Boundary terms in a cluster bound for the spinless model with two repulsions on the triangular necklace at n = 2/9

Spinless fermions move on an infinite one-dimensional lattice with sites A, B and C in each cell. Each cell's bonds, with the far end's cell offset in brackets, are of five types:
  α (in triangles): A–B, A–C, with t = 1, V = 1
  β (in triangles): B–C, with t = 1, V = 1
  γ (backbone): A–A(1), with t = 1, V = 1
  δ (farther pairs): A–B(1), A–C(1), B–A(1), C–A(1), with t = 0, V = 0.5
  ζ (farther pairs): A–A(2), with t = 0, V = 0.5
Coordination numbers are 10 for A, and 4 for B and C.

  H = Σ_bonds [−t T_ij + V n_i n_j],

with T_ij = c†_i c_j + h.c. and n_i = c†_i c_i. There are n = 2/9 fermions per site, or 2/3 per cell, and e is the ground-state energy per site.

Take the cluster A0 B0 A1 B1 C1 A2 B2 C2 A3, with sites numbered 1 to 9 in that order. Sites are named by position, so B1 is site B of cell 1. Which equalities between the means of equivalent operators raise its lower bound on e most, once the weights of H's own terms are optimized?

Bounds are rounded outwards (lower ones down, upper ones up). Gaps and percentages come from the printed numbers.

Averaging a ground state over the lattice's symmetries keeps its energy and gives equivalent terms equal means. The equivalent sites are B ~ C. So if a cluster operator h has the same total coefficient, for each type of term, as one cell of H − μ Σ n_i, then 3e − (2/3)μ = ⟨h⟩, which is at least the lowest level λ of h over all sectors of particle number. Each bound has its own best μ, and a cluster's means refer to a mixture of the lowest states of h with the right density. The cluster has the bonds α 12 34 35 67 68, β 45 78, γ 13 36 69, δ 14 15 23 37 38 46 56 79 89, ζ 16 39. Equal weights give
  h = −0.4(T_12 + T_34 + T_35 + T_67 + T_68) − 0.5(T_45 + T_78) − (1/3)(T_13 + T_36 + T_69) + 0.4(n_1 n_2 + n_3 n_4 + n_3 n_5 + n_6 n_7 + n_6 n_8) + 0.5(n_4 n_5 + n_7 n_8) + (1/3)(n_1 n_3 + n_3 n_6 + n_6 n_9) + (2/9)(n_1 n_4 + n_1 n_5 + n_2 n_3 + n_3 n_7 + n_3 n_8 + n_4 n_6 + n_5 n_6 + n_7 n_9 + n_8 n_9) + 0.25(n_1 n_6 + n_3 n_9) − μ[0.25(n_1 + n_3 + n_6 + n_9) + 0.4(n_2 + n_4 + n_5 + n_7 + n_8)],
and e ≥ −0.56801 at μ ≈ −1.50. The largest sector has 126 states. Some of the means that should agree are (uncertified)
  T_12 0.114, T_34 0.578, T_35 0.578, T_67 0.622, T_68 0.622;
  T_45 0.511, T_78 0.573;
  T_13 0.397, T_36 0.191, T_69 0.316;
  n_1 n_3 0.002, n_3 n_6 0.115, n_6 n_9 0.001;
  n_1 n_4 0.000, n_1 n_5 0.000, n_2 n_3 0.001, n_3 n_7 0.096, n_3 n_8 0.096, n_4 n_6 0.089, n_5 n_6 0.089, n_7 n_9 0.00008, n_8 n_9 0.00008;
  n_1 n_6 0.042, n_3 n_9 0.024;
  n_1 0.121, n_3 0.342, n_6 0.354, n_9 0.072;
  n_2 0.027, n_4 0.256, n_5 0.256, n_7 0.286, n_8 0.286.
The optimized weights, at μ = −1.19, round to
  h = −0.06 T_12 − 1.35(T_34 + T_35)/2 − 0.59(T_67 + T_68)/2 − 0.28 T_45 − 0.72 T_78 − 0.37 T_13 − 0.43 T_36 − 0.2 T_69 + 0.96 n_1 n_2 − 0.71(n_3 n_4 + n_3 n_5)/2 + 1.75(n_6 n_7 + n_6 n_8)/2 + 0.5 n_4 n_5 + 0.5 n_7 n_8 + 0.05 n_1 n_3 + 0.94 n_3 n_6 + 0.01 n_6 n_9 − 0.66(n_1 n_4 + n_1 n_5)/2 + 0.41 n_2 n_3 + 2.02(n_3 n_7 + n_3 n_8)/2 + 0.51(n_4 n_6 + n_5 n_6)/2 − 0.28(n_7 n_9 + n_8 n_9)/2 + 0.07 n_1 n_6 + 0.43 n_3 n_9 + 0.23 n_1 + 0.65 n_3 + 0.3 n_6 + 0.01 n_9 − 0.07 n_2 + 1.28(n_4 + n_5)/2 + 1.17(n_7 + n_8)/2.
With 0, 1, 2, … fermions the lowest levels are about 0.00, −0.682, −0.680, −0.678, −0.676, 0.28, 1.29, 3.09, 5.73, 10.07. The proved minimum gives e ≥ [−0.68155 − 1.19 × 2/3]/3 ≥ −0.49163. A separate certificate, not shown, has less rounded coefficients, and its own minimum over all particle numbers gives −0.49106.

Upper bounds come from trial states. Uncorrelated sites, filled at random, have energy 26/243. A Hartree–Fock state with about equal densities on equivalent sites gives e ≤ −0.47208. Matrix-product states of bond dimension 16, 40 and 100 give e ≤ −0.47360, −0.47373 and −0.47374. A gap is the distance from a lower bound to −0.47374, relative to the energy 26/243 + 0.47374 ≈ 0.58074 gained over the uncorrelated sites.

If operators F and G are equivalent in the lattice, a multiple of F − G may be added to h, and the best one forces ⟨F⟩ = ⟨G⟩. For the five types of operator whose means disagree most, among simple ones on up to three orbitals, imposing just the most violated relation gives
  T_24 − T_47, with mean 0.112: e ≥ −0.48945;
  T_25 − T_48, with mean 0.112: e ≥ −0.48905;
  T_89 − T_38, with mean 0.109: e ≥ −0.48754;
  n_5 T_78 − n_2 T_45, with mean 0.042: e ≥ −0.48955;
  n_6 T_24 − n_9 T_47, with mean 0.041: e ≥ −0.49005.
Each step below makes such trials and keeps the best, reoptimizing all coefficients. An arrow is a translation, and ~ another symmetry.
step | F | G | their sites | ⟨F⟩, ⟨G⟩ before | both after | lower bound | its rise as a share of the starting gap
1 | T_89 | T_38 | C2 A3 ~ A1 C2 | 0.311, 0.202 | 0.239 | −0.48754 | 20%
2 | T_15 | T_23 | A0 C1 ~ B0 A1 | 0.297, 0.211 | 0.256 | −0.48539 | 12%
3 | T_24 | T_47 | B0 B1 → B1 B2 | 0.266, 0.122 | 0.169 | −0.48244 | 17%
4 | T_79 | T_37 | B2 A3 ~ A1 B2 | 0.242, 0.207 | 0.220 | −0.48212 | 1.8%
5 | n_2 T_36 | n_5 T_69 | B0 A1 A2 ~ C1 A2 A3 | 0.084, 0.065 | 0.072 | −0.48180 | 1.8%
6 | n_6 T_12 | n_1 T_68 | A2 A0 B0 ~ A0 A2 C2 | 0.106, 0.096 | 0.102 | −0.48172 | 0.5%
7 | n_1 T_46 | n_3 T_89 | A0 B1 A2 ~ A1 C2 A3 | 0.072, 0.065 | 0.067 | −0.48165 | 0.4%
8 | n_4 T_78 | n_2 T_45 | B1 B2 C2 → B0 B1 C1 | 0.081, 0.075 | 0.081 | −0.48163 | 0.1%
9 | n_5 T_23 | n_2 T_15 | C1 B0 A1 ~ B0 A0 C1 | 0.010, 0.002 | 0.010 | −0.48159 | 0.2%
10 | n_6 T_47 | n_1 T_24 | A2 B1 B2 ~ A0 B0 B1 | −0.002, −0.008 | −0.005 | −0.48148 | 0.6%
11 | n_8 T_69 | n_8 T_36 | C2 A2 A3 ~ C2 A1 A2 | 0.010, 0.005 | 0.008 | −0.48139 | 0.5%
12 | T_49 | T_26 | B1 A3 → B0 A2 | −0.083, −0.114 | −0.104 | −0.48132 | 0.4%
13 | n_3 T_47 | n_3 T_24 | A1 B1 B2 ~ A1 B0 B1 | −0.003, −0.007 | −0.005 | −0.48123 | 0.5%
14 | n_9 T_18 | n_1 T_49 | A3 A0 C2 ~ A0 B1 A3 | 0.028, 0.020 | 0.024 | −0.48122 | 0.1%
15 | n_4 T_19 | n_8 T_19 | B1 A0 A3 ~ C2 A0 A3 | −0.031, −0.038 | −0.033 | −0.48118 | 0.2%

At step 2 the largest mismatch, 0.095 between T_59 and T_26, would have gained 0.00050, against 0.00215 for the one kept.

Optimizing the weights of H's terms imposes 30 relations and gives −0.49106. Whole families add to that:
family | more relations | lower bound | share of that gap closed
+ T_ij | 17 | −0.48191 | 53%
+ n_i n_j | 8 | −0.48944 | 9.4%
+ n_k n_i n_j | 54 | −0.48984 | 7.0%
+ the families on up to two orbitals together | 25 | −0.48166 | 54%
The single families' largest mismatches at the optimized weights are T_24 0.228 against T_47 0.116; n_4 n_8 0.047 against n_2 n_5 0.026; n_4 n_7 n_9 0.010 against n_2 n_4 n_6 0.002.

Result: −0.48118 ≤ e ≤ −0.47374, a gap of 1.3%. The lower bound comes from step 15, by a separate certificate that is not shown.